Moment hierarchy for the spin-1/2 Heisenberg model on the hyperhoneycomb lattice, J = (1, 0.5)

Spins 1/2 sit on the infinite hyperhoneycomb lattice (the three-coordinated net (10,3)-b). Its 3D cell has four sites (A1 to A4), and A2(0,1,0) is A2 shifted by (0,1,0) cells. Each cell's six bonds form two symmetry classes:
class 1, J₁ = 1: A1–A4, A2–A3 (making dimers)
class 2, J₂ = 0.5: A1–A2, A1–A2(0,1,0), A3–A4(0,0,−1), A3–A4(1,0,−1) (making chains)
H = Σ J Sᵢ·Sⱼ counts each bond once, with ħ = 1. Bound the ground-state energy per site, e.

Bounds and proved ranges are rounded outwards (lower ends down, upper ends up), and a tiny safety margin can shift even round values. Gaps and percentages come from the printed numbers.

Let c₁, c₂ be the means of ⟨S·S⟩ over each class. Then e = 0.5 c₁ + 0.5 c₂. Squares give a first bound. Their four-spin terms cancel by S×S = iS, and an unbonded pair is given its extreme S·S.
Let S be A1's spin, and L₁ the spin of A4 and L₂ the sum over A2, A2(0,1,0). For U = −1.7 S − 0.5 L₁ − 0.2 L₂ + iS×(L₁ + 0.4 L₂) and V = 0.9 + S·(L₁ + 0.4 L₂),
  0 ≤ U†·U + V² = 2.9775 + 4.9 S·L₁ + 2.44 S·L₂ + L₁² + 0.8 L₁·L₂ + 0.16 L₂².
On average S·L₁ = c₁, S·L₂ = 2c₂, L₁² = 0.75, L₁·L₂ ≤ 0.5 and L₂² ≤ 2, so 4.9 c₁ + 4.88 c₂ ≥ −4.4475.
Multiplying by 5/49 gives e ≥ −0.45383 + R, with the remainder R = 0.00205 c₂ (rounded away from zero). Since c₂ ≥ −3/4, R ≥ −0.00154. So e ≥ −0.4554.

Any state bounds e from above. These repeat a unit along the given cell vectors, perhaps with commuting or disjoint gates on top, so that interval arithmetic can evaluate them on the infinite lattice.
optimized unit | repeated by | e ≤
four unentangled spins | (1,0,0) (0,1,0) (0,0,1) | −0.25 + 10⁻⁶
four spins with 6 commuting gates exp(−iθSᶻSᶻ), one a bond, in local axes | (1,0,0) (0,1,0) (0,0,1) | −0.3811
one 16-site cluster | (1,1,0) (1,1,−2) (1,−1,0) | −0.3883
one 12-site cluster joined by three 4-site gates | (1,2,−1) (1,0,0) (0,1,1) | −0.3981

The matrix ⟨P†Q⟩ over any list of operators is positive semidefinite in every state. A ground state averaged over symmetries keeps its energy, so entries can be equated under translations and 16 point operations, and many vanish or coincide by spin symmetries and time reversal. Optimizing over the remaining entries, or moments, is a semidefinite program, whose dual certificate is verified in interval arithmetic. The list is centred on A1, with 1 included, and reach is the sum of an operator's sites' distances from the centre, in bonds. For example, with A1, A4, A2 as sites 0 to 2, the matrix's real part, summed over components, includes
P \ Q | S₀ | S₁ | S₂ | iS₀×S₁ | iS₀×S₂
S₀ | 3/4 | c₁ | c₂ | −c₁ | −c₂
S₁ | c₁ | 3/4 | ⟨S₁·S₂⟩ | c₁ | 0
S₂ | c₂ | ⟨S₁·S₂⟩ | 3/4 | 0 | c₂
iS₀×S₁ | −c₁ | c₁ | 0 | 3/8 − (1/2)c₁ | (1/2)⟨S₁·S₂⟩
iS₀×S₂ | −c₂ | 0 | c₂ | (1/2)⟨S₁·S₂⟩ | 3/8 − (1/2)c₂

rung | operators added (how many) | moments | e ≥ | relative gap to −0.3981 | uncertified c₁, c₂ | seconds
1 | Sᵢ to reach 1 (4) | 4 | −0.7501 | 88% | −0.75, −0.75 | <0.1
2 | Sᵢ to reach 6 (140) | 205 | −0.7501 | 88% | −0.75, −0.75 | 0.3
3 | Sᵢ·Sⱼ on bonds to reach 7 (45) | 290 | −0.5371 | 35% | −0.61, −0.46 | 0.6
4 | Sᵢ×Sⱼ on bonds to reach 7 (45) | 460 | −0.4159 | 4.5% | −0.60, −0.23 | 0.9
5 | rank-2 SᵢSⱼ on bonds to reach 7 (45) | 460 | −0.4159 | 4.5% | −0.60, −0.23 | 0.9
6 | products of spins two steps apart to reach 4 (72) | 930 | −0.4120 | 3.5% | −0.60, −0.22 | 2
7 | three-spin products to reach 3 (36) | 1394 | −0.4089 | 2.7% | −0.62, −0.20 | 3
8 | Sᵢ to reach 7 (217); Sᵢ·Sⱼ on bonds to reach 13 (261); Sᵢ×Sⱼ on bonds to reach 11 (159); rank-2 SᵢSⱼ on bonds to reach 13 (261); products of spins two steps apart to reach 6 (162); three-spin products to reach 8 (120) | 5924 | −0.4071 | 2.3% | −0.63, −0.19 | 120
Rank 2 is the symmetric traceless part of the tensor product, and pairs two steps apart get all three products. Three-spin products live on connected triples, as Sᵢ(Sⱼ·Sₖ) and Sᵢ·(Sⱼ×Sₖ). The levels of a two-arm star require c₁ + c₂ ≥ −1, but rungs 1, 2 and 3 have −1.50, −1.50 and −1.07. Rung 4 has −0.83.

Starting from rung 7's −0.4089, each group of operators is either dropped or extended by one shell, and the extensions' gains were used to choose rung 8:
operators | e ≥ if dropped | next reach (how many) | moments | e ≥ if extended
Sᵢ | −0.4139 | 7 (217) | 1741 | −0.4088
Sᵢ·Sⱼ on bonds | −0.4089 | 9 (93) | 1558 | −0.4089
Sᵢ×Sⱼ on bonds | −0.4150 | 9 (93) | 1718 | −0.4083
rank-2 SᵢSⱼ on bonds | −0.4089 | 9 (93) | 1882 | −0.4089
products of spins two steps apart | −0.4103 | 6 (162) | 1946 | −0.4086
three-spin products | −0.4120 | 5 (48) | 1539 | −0.4086
Dropping Sᵢ×Sⱼ on bonds costs most, 0.0061 or 56% of that rung's gap. Of the extensions that were run, that of Sᵢ×Sⱼ on bonds gains most, 0.0006 or 5.6% of that rung's gap. Adding Sᵢ·Sⱼ on bonds gained 0.213 at first, but none of that is lost by dropping them now.

Rung 8 raises the −0.4554 worked out above to −0.4071, with a separate certificate that isn't printed. So −0.4071 ≤ e ≤ −0.3981, which is 0.1481 to 0.1571 below the unentangled state's −0.25. Quantum Monte Carlo on 1024 sites at temperature 1/40 gives an uncertified −0.4025 ± 0.0001, 51% of the way from the lower bound to the upper. Minimizing and maximizing a mean under rung 7 and e ≤ −0.3981 bounds it too.
symmetry-averaged mean | rung 8, uncertified | best trial state | proved range
c₁ | −0.627 | −0.703 | −0.728 to −0.482
c₂ | −0.187 | −0.093 | −0.314 to −0.068
S·S on A1–A3 (2 steps) | 0.130 | not run | 0.058 to 0.193
S·S on A1–A1(0,1,0) (2 steps) | 0.082 | not run | −0.037 to 0.179
S·S on A1–A4(1,0,0) (3 steps) | −0.074 | not run | −0.194 to 0.044
S·S on A1–A4(0,0,−1) (3 steps) | −0.074 | not run | −0.185 to 0.033
S·S on A1–A1(1,0,0) (4 steps) | 0.068 | not run | not run

At other values of the spin S, rung 7 and a state with commuting gates, its repeating unit and angles chosen afresh for each row, give these bounds, beside the rung's uncertified means, all divided by S²:
S | e/S² ≥ | e/S² ≤ | relative gap | c₁ | c₂ | S·S on A1–A3
1 | −1.2783 | −1.2108 | 5.6% | −1.53 | −1.03 | 0.77
3/2 | −1.1756 | −1.1349 | 3.6% | −1.32 | −1.03 | 0.85
2 | −1.1280 | −1.0992 | 2.6% | −1.23 | −1.03 | 0.89
5/2 | −1.1007 | −1.0785 | 2.1% | −1.18 | −1.03 | 0.91
3 | −1.0830 | −1.0649 | 1.7% | −1.14 | −1.02 | 0.93